He in a trap: a two-sided bound from Temple's inequality, and the terms that raise the lower bound

Electrons 1 and 2 move around a fixed nucleus of charge 2. Their distances from it are a and b, and from each other u, and ∇ acts on the coordinates of both. A harmonic trap of frequency 0.5 pulls both towards the nucleus. E is the ground-state energy. In atomic units
  H = −∇²/2 + V, with V = −2/a − 2/b + 1/u + a²/8 + b²/8.
The task is to bound E from both sides, without a basis set. Proved bounds are rounded outwards at each step, starting from unrounded values. The window and the final percentages come from the printed energies, and a number after “at most” is rounded up.

Use Hylleraas's coordinates s = a + b, t = a − b and u. Let p = ab, and let c = (a² + b² − u²)/(2ab) be the cosine of the angle at the nucleus. So V = 1/u − 2s/p + s²/16 + t²/16, and the configurations are |t| ≤ u ≤ s. The lowest state is unique and has no nodes, so it is a function of s, t and u that is even in t. With Δ = ∇²,
  |∇s|² = 2, |∇t|² = 2, |∇u|² = 2, ∇s·∇t = 0, ∇s·∇u = s(1 − c)/u, ∇t·∇u = t(1 + c)/u, Δs = 2s/p, Δt = −2t/p, Δu = 4/u.

Let E₁ be the next level among states of this form, or the start of their continuum if there is none. On these states (H − E)(H − E₁) ≥ 0, as no level lies between. For a trial state with mean ⟨H⟩ < E₁ and variance σ² = ⟨H²⟩ − ⟨H⟩², that gives
  ⟨H⟩ − σ²/(E₁ − ⟨H⟩) ≤ E ≤ ⟨H⟩ (Temple's inequality).
E₁ may be replaced by a proved lower bound that is still above ⟨H⟩, but not by a variational estimate, which is too high. So first bound E₁ from below.

Leaving out the nonnegative term 1/u can only lower each level. Share the kinetic energy between K = −κ∇²/2 − 2/a − 2/b and L = −η²∇²/2 + a²/8 + b²/8, with κ + η² = 1.
Take K first. The two particles then move independently in hydrogen-like orbitals of energy −2/(κn²), and the two lowest states of this symmetry are 1s² and 1s2s. So its two lowest levels are at least K₀ = −4/κ and K₁ = −5/(2κ).
Now take L. This is an oscillator of frequency 0.5η in six dimensions, in which the two lowest states of this symmetry have 0 and 2 quanta. So its two lowest levels are at least L₀ = 1.5η and L₁ = 2.5η.
By Weyl's inequality, E₁ is at least K₁ + L₀ and at least K₀ + L₁. Scan η from 0 to 0.95 in steps of 0.05. Some of the results, including the best, are:
  η | K₁ + L₀ | K₀ + L₁
  0 | −2.50 | −4.00
  0.3 | −2.30 | −3.65
  0.6 | −3.01 | −4.75
  0.9 | −11.81 | −18.81
  0.25 | −2.30 | −3.65
The best is η = 0.25, which proves E₁ ≥ −2.30.

So use E₁ ≥ −2.3. Now take ψ = P exp(−S). For any function g,
  H(g exp(−S)) = (Wg + ∇S·∇g − Δg/2) exp(−S), with W = V + ΔS/2 − |∇S|²/2.
The variance is the mean square of Hψ/ψ − ⟨H⟩, the deviation of the local energy. Each round shows how much of it lies in a few regions, but chooses its term by scanning a fixed list of 28 terms for P and 4 for S. A constant in a denominator is tried at two values, and the better is used. Terms are ranked by the lower bound that they give. The best term, one of the next four, the one with the lowest ⟨H⟩ and a few drawn at random are shortlisted and optimized more thoroughly, and the best of them is kept. A large variational calculation, which is no part of the proof, is done first to set the regions and the constants, to measure gains and to judge when to stop.
The tables below are only computed. Those of the shortlists use unrounded values, and leave out near-ties with the best. For each state that is kept, P is optimized again after S is rounded, and ⟨H⟩ and σ² are enclosed by quadrature with rigorous error bounds.

Start with S = 1.8s and P = 1. The local energy is
  W = 1/u − 3.24 − 0.2s/p + 0.0625s² + 0.0625t²,
so its mean and variance follow from those of its terms, which are shown rounded:
  term | mean | covariances with the terms so far
  1/u | 1.1250 | 0.8944
  s/p | 3.600 | 0.810, 6.480
  s² | 3.241 | −1.042, −3.333, 7.502
  t² | 0.4630 | −0.2083, 0.000, 1.072, 0.6430
Then ⟨H⟩ ≈ −2.6035 and σ² ≤ 0.797. Temple's correction is at most 0.797/0.303 ≤ 2.64, which proves −5.25 ≤ E ≤ −2.603.

Round 1. Of six regions, which may overlap, those with the most variance are:
  region | probability | share of σ² | mean deviation there
  u < 0.5 | 9% | 71% | 1.4
  s < 0.8 | 7% | 34% | 0.3
  c > 0.8 | 10% | 67% | 1.2
With S = αs, some shortlisted terms for P have these values of ∇S·∇g − Δg/2:
  g = st⁴: −12st² + 3st⁴/p + 2αt⁴
  g = s³: −6s − 3s³/p + 6αs²
  g = s²t²: −2s² − 2t² + 4αst²
  g = u/(3 + u): −2/(u(3 + u)) + αs(1 − c)/(u(3 + u)) + 4/(3 + u)² − αs(1 − c)/(3 + u)² − 2u/(3 + u)³
  g = u/(3 + s): −2/(u(3 + s)) + αs(1 − c)/(u(3 + s)) + s(1 − c)/(u(3 + s)²) + su/(p(3 + s)²) − 2αu/(3 + s)² − 2u/(3 + s)³
  g = su: s(c − 3)/u − su/p + αs²(1 − c)/u + 2αu
With all the parameters optimized again for each shortlisted term:
  term | its coefficient | ⟨H⟩ | σ² | lower bound
  u in S | −0.30 | −2.6326 | 0.105 | −2.949
  st⁴ in P | no gain (meaning under about 1% of what is left to gain)
  s³ in P | no gain
  s²t² in P | no gain
  u/(3 + u) in P | 1.6 | −2.6431 | 0.0354 | −2.746
  u/(3 + s) in P | 1.6 | −2.6437 | 0.0493 | −2.787
  su in P | 0.37 | −2.6138 | 0.277 | −3.497
Keep u/(3 + u) in P, although u/(3 + s) in P gives a lower ⟨H⟩. Rounded, S = 1.97s and P = 1 + 1.6u/(3 + u).
Then ⟨H⟩ ≈ −2.6434 and σ² ≤ 0.0357. Temple's correction is at most 0.0357/0.343 ≤ 0.105, which proves −2.749 ≤ E ≤ −2.643.

Round 2. Of six regions, which may overlap, those with the most variance are:
  region | probability | share of σ² | mean deviation there
  u < 0.5 | 8% | 20% | 0.11
  min(a, b) < 0.2 | 8% | 31% | −0.08
  s < 0.8 | 7% | 33% | 0.26
With S = αs, some shortlisted terms for P have these values of ∇S·∇g − Δg/2:
  g = t²/u: 2t²(1 + c)/u³ − 2/u + 2t²/(up) − αst²(1 − c)/u³
  g = t²/(0.5 + u): −2/(0.5 + u) + 2t²/(p(0.5 + u)) + 2t²(2 + c)/(u(0.5 + u)²) + αst²(c − 1)/(u(0.5 + u)²) − 2t²/(0.5 + u)³
  g = s²: −2 − 2s²/p + 4αs
  g = t²/s: −2/s − 2t²/s³ + 3t²/(sp) − 2αt²/s²
  g = u/(0.5 + u): −2/(u(0.5 + u)) + αs(1 − c)/(u(0.5 + u)) + 4/(0.5 + u)² − αs(1 − c)/(0.5 + u)² − 2u/(0.5 + u)³
With all the parameters optimized again for each shortlisted term:
  term | its coefficient | ⟨H⟩ | σ² | lower bound
  su in P | 0.012 | −2.64329 | 0.0349 | −2.7450
  s³ in P | −0.0043 | −2.64317 | 0.0334 | −2.7404
  t²/u in P | 0.058 | −2.64580 | 0.0135 | −2.6849
  t²/(0.5 + u) in P | 0.12 | −2.64540 | 0.0111 | −2.6776
  s² in P | −0.017 | −2.64306 | 0.0340 | −2.7422
  t²/s in P | 0.053 | −2.64546 | 0.0190 | −2.7004
  u/(0.5 + u) in P | −0.052 | −2.64370 | 0.0339 | −2.7422
Keep t²/(0.5 + u) in P, although t²/u in P gives a lower ⟨H⟩. Rounded, S = 1.91s and P = 1 + 1.5u/(3 + u) + 0.11t²/(0.5 + u).
Then ⟨H⟩ ≈ −2.64549 and σ² ≤ 0.0114. Temple's correction is at most 0.0114/0.345 ≤ 0.0331, which proves −2.6786 ≤ E ≤ −2.6454.

Round 3. Of six regions, which may overlap, those with the most variance are:
  region | probability | share of σ² | mean deviation there
  s < 0.8 | 6% | 17% | 0.04
  max(a, b) > 2 | 6% | 44% | 0.21
  c > 0.8 | 8% | 19% | 0.01
With S = αs, some shortlisted terms for P have these values of ∇S·∇g − Δg/2:
  g = u³: 3αsu(1 − c) − 12u
  g = t²u/s²: −2t²(1 + 2c)/(s²u) − 2u/s² − 6t²u/s⁴ + 4t²u/(s²p) + αt²(1 − c)/(su) − 4αt²u/s³
With all the parameters optimized again for each shortlisted term:
  term | its coefficient | ⟨H⟩ | σ² | lower bound
  s² + t² in S | 0.016 | −2.64731 | 0.00756 | −2.6691
  t²/s in P | −0.013 | −2.64545 | 0.0109 | −2.6769
  s²t² in P | −0.0039 | −2.64670 | 0.00912 | −2.6730
  u³ in P | −0.0016 | −2.64561 | 0.0109 | −2.6772
  t²u/s² in P | −0.011 | −2.64550 | 0.0106 | −2.6761
Keep s² + t² in S. Rounded, S = 1.87s + 0.016(s² + t²) and P = 1 + 1.46u/(3 + u) + 0.15t²/(0.5 + u).
Then ⟨H⟩ ≈ −2.64734 and σ² ≤ 0.00761. Temple's correction is at most 0.00761/0.347 ≤ 0.0220, which proves −2.6694 ≤ E ≤ −2.6473.

Round 4. Of six regions, which may overlap, those with the most variance are:
  region | probability | share of σ² | mean deviation there
  u < 0.5 | 7% | 32% | within ±0.005
  min(a, b) < 0.2 | 8% | 28% | −0.02
  s < 0.8 | 7% | 31% | −0.01
With S = αs + β(s² + t²), some shortlisted terms for P have these values of ∇S·∇g − Δg/2:
  g = su: s(c − 3)/u − su/p + αs²(1 − c)/u + 2αu + 2βs³(1 − c)/u + 2βst²(1 + c)/u + 4βsu
  g = t²/s: −2/s − 2t²/s³ + 3t²/(sp) − 2αt²/s² + 4βt²/s
  g = 1/(1 + s): s/(p(1 + s)²) − 2α/(1 + s)² − 4βs/(1 + s)² − 2/(1 + s)³
With all the parameters optimized again for each shortlisted term:
  term | its coefficient | ⟨H⟩ | σ² | lower bound
  su in P | 0.045 | −2.64807 | 0.00389 | −2.6592
  t²/s in P | no gain
  u/(1 + s) in P | −0.12 | −2.64722 | 0.00688 | −2.6670
  1/(1 + s) in P | 0.21 | −2.64785 | 0.00439 | −2.6605
  u/(0.5 + u) in P | −0.026 | −2.64749 | 0.00720 | −2.6682
Keep su in P. Rounded, S = 1.88s + 0.03(s² + t²) and P = 1 + 1.3u/(3 + u) + 0.18t²/(0.5 + u) + 0.05su.
Then ⟨H⟩ ≈ −2.64807 and σ² ≤ 0.00396. Temple's correction is at most 0.00396/0.348 ≤ 0.0114, which proves −2.6595 ≤ E ≤ −2.6480.
In one more round, the best term closes less than a fifth of the gap from the last table's best bound to the large calculation's E, so stop here.

The window is 0.012 wide. The large variational calculation gives E ≈ −2.6487 and E₁ ≤ −0.99 (computed). So 94% of the window lies below E, and a better bound on E₁ could cut Temple's correction by at most 80%.